Sobolev-type inequalities for an octic potential on the half-line

(a) A particle on the half-line x > 0, with ψ(0) = 0, has H = −d²/dx² + V with V = x⁸ + x⁶/2 + 4x² (ħ²/2m = 1). E₀ is its lowest energy. Bound E₀ from below by integrals over the classically allowed region.
(b) As in (a), with V = x⁸ + x⁶/2 + 9x².

Bounds are rounded outwards (lower ones down, upper ones up), and integrals are rounded up. Gaps and percentages come from the rounded numbers as printed.

(a) Writing ψ = xf(x) makes f a radial function in 3 dimensions, with ∇²f = f″ + 2f′/x and weight x².

On the line, a well −v binds with energy at most κ², where κ^(2p − 1) = Cₚ∫vᵖ, C₁ = 1/2, C₂ = 3/16 and C₃ = 5/36 (Keller's sharp form of Sobolev's inequality). In the variable ln x, H ≥ μ says that the well x²(μ − V) binds with κ ≤ 1/2. V increases, so for μ = V(R) it is enough that Cₚ∫x^(2p − 1)(μ − V)ᵖ dx over (0, R) is at most (1/2)^(2p − 1).

With x = Rs, μ − V = a(1 − s⁸) + b(1 − s⁶) + k(1 − s²), where a = R⁸, b = R⁶/2 and k = 4R². Let Iₚ = ∫x^(2p − 1)(μ − V)ᵖ over (0, R).

I₁ = R²(2a/5 + 3b/8 + k/4) = 2R¹⁰/5 + 3R⁸/16 + R⁴. At R = 0.9, with each term rounded up, that is at most 0.1395 + 0.0808 + 0.6561 = 0.8764, within the allowed 1, so E₀ ≥ 0.9⁸ + (1/2)·0.9⁶ + 4·0.9² > 3.936.

I₂ = R⁴(2a²/15 + 11ab/45 + ak/7 + 9b²/80 + 2bk/15 + k²/24) = 2R²⁰/15 + 11R¹⁸/90 + 9R¹⁶/320 + 4R¹⁴/7 + 4R¹²/15 + 2R⁸/3. At R = 0.9, with each term rounded up, that is at most 0.0163 + 0.0184 + 0.0053 + 0.1308 + 0.0754 + 0.287 = 0.5332, within the allowed 2/3, so E₀ ≥ 0.9⁸ + (1/2)·0.9⁶ + 4·0.9² > 3.936.

I₃ = R⁶(64a³/1155 + 58a²b/385 + 51a²k/616 + 187ab²/1365 + 67abk/440 + 37ak²/840 + b³/24 + 59b²k/840 + 23bk²/560 + k³/120) = 64R³⁰/1155 + 29R²⁸/385 + 187R²⁶/5460 + 4973R²⁴/14784 + 67R²²/220 + 59R²⁰/840 + 74R¹⁸/105 + 23R¹⁶/70 + 8R¹²/15. At R = 0.85, with each term rounded up, that is at most 0.0005 + 0.0008 + 0.0006 + 0.0069 + 0.0086 + 0.0028 + 0.0379 + 0.0244 + 0.0759 = 0.1584, within the allowed 9/40, so E₀ ≥ 0.85⁸ + (1/2)·0.85⁶ + 4·0.85² > 3.351.

Upper bound. The mean energy of any trial state is at least E₀. The state f = e^(−ax²/2) has ⟨xⁿ⁺²⟩/⟨xⁿ⟩ = (n + 3)/(2a), and kinetic energy 3a/2. So ⟨H⟩ = 3a/2 + 945/(16a⁴) + 105/(16a³) + 6/a, which has a minimum near a = 3.19, and a = 3 gives E₀ ≤ 9/2 + 35/48 + 35/144 + 2 = 269/36 < 7.473.

A more flexible state does better. Take f = (1 + 3x²/2)φ with φ = e^(−9x²/4), so that f′/φ = −27x³/4 − 3x/2. Averaging over the normalized φ², ⟨xⁿ⁺²⟩/⟨xⁿ⟩ = (n + 3)/9, so ⟨x²⟩ = 1/3, ⟨x⁴⟩ = 5/27, ⟨x⁶⟩ = 35/243, ⟨x⁸⟩ = 35/243, ⟨x¹⁰⟩ = 385/2187 and ⟨x¹²⟩ = 5005/19683. Then
  norm = ⟨9x⁴/4 + 3x² + 1⟩ = 5/12 + 1 + 1 = 29/12
  kinetic = ⟨729x⁶/16 + 81x⁴/4 + 9x²/4⟩ = 105/16 + 15/4 + 3/4 = 177/16
  potential = ⟨9x¹²/4 + 33x¹⁰/8 + 5x⁸/2 + 19x⁶/2 + 12x⁴ + 4x²⟩ = 5005/8748 + 4235/5832 + 175/486 + 665/486 + 20/9 + 4/3 = 115163/17496
and E₀ ≤ (177/16 + 115163/17496)/(29/12) < 7.302.

So 3.936 ≤ E₀ ≤ 7.302, a gap of 46% of the zero-point energy. Numerically (uncertified) E₀ ≈ 7.2623. On the same scale the lower bounds 3.936, 3.936 and 3.351 miss it by 46%, 46% and 54%, and the upper bounds 7.473 and 7.302 by 2.9% and 0.55%.

(b) With x = Rs, μ − V = a(1 − s⁸) + b(1 − s⁶) + k(1 − s²), where a = R⁸, b = R⁶/2 and k = 9R².

I₁ = R²(2a/5 + 3b/8 + k/4) = 2R¹⁰/5 + 3R⁸/16 + 9R⁴/4. At R = 0.8, with each term rounded up, that is at most 0.043 + 0.0315 + 0.9216 = 0.9961, within the allowed 1, so E₀ ≥ 0.8⁸ + (1/2)·0.8⁶ + 9·0.8² > 6.05.

I₂ = R⁴(2a²/15 + 11ab/45 + ak/7 + 9b²/80 + 2bk/15 + k²/24) = 2R²⁰/15 + 11R¹⁸/90 + 9R¹⁶/320 + 9R¹⁴/7 + 3R¹²/5 + 27R⁸/8. At R = 0.79, with each term rounded up, that is at most 0.0012 + 0.0018 + 0.0007 + 0.0475 + 0.0355 + 0.5121 = 0.5988, within the allowed 2/3, so E₀ ≥ 0.79⁸ + (1/2)·0.79⁶ + 9·0.79² > 5.89.

I₃ = R⁶(64a³/1155 + 58a²b/385 + 51a²k/616 + 187ab²/1365 + 67abk/440 + 37ak²/840 + b³/24 + 59b²k/840 + 23bk²/560 + k³/120) = 64R³⁰/1155 + 29R²⁸/385 + 187R²⁶/5460 + 11093R²⁴/14784 + 603R²²/880 + 177R²⁰/1120 + 999R¹⁸/280 + 1863R¹⁶/1120 + 243R¹²/40. At R = 0.74, with each term rounded up, that is at most 0.0001 + 0.0001 + 0.0001 + 0.0006 + 0.001 + 0.0004 + 0.0158 + 0.0135 + 0.1639 = 0.1955, within the allowed 9/40, so E₀ ≥ 0.74⁸ + (1/2)·0.74⁶ + 9·0.74² > 5.10.

Upper bound. The state f = e^(−ax²/2) has ⟨xⁿ⁺²⟩/⟨xⁿ⟩ = (n + 3)/(2a), and kinetic energy 3a/2. So ⟨H⟩ = 3a/2 + 945/(16a⁴) + 105/(16a³) + 27/(2a), which has a minimum near a = 3.64, and a = 7/2 gives E₀ ≤ 21/4 + 135/343 + 15/98 + 27/7 = 13245/1372 < 9.66.

So 6.05 ≤ E₀ ≤ 9.66, a gap of 38% of the zero-point energy. Numerically (uncertified) E₀ ≈ 9.574. On the same scale the lower bounds 6.05, 5.89 and 5.10 miss it by 37%, 38% and 47%, and the upper by 0.90%.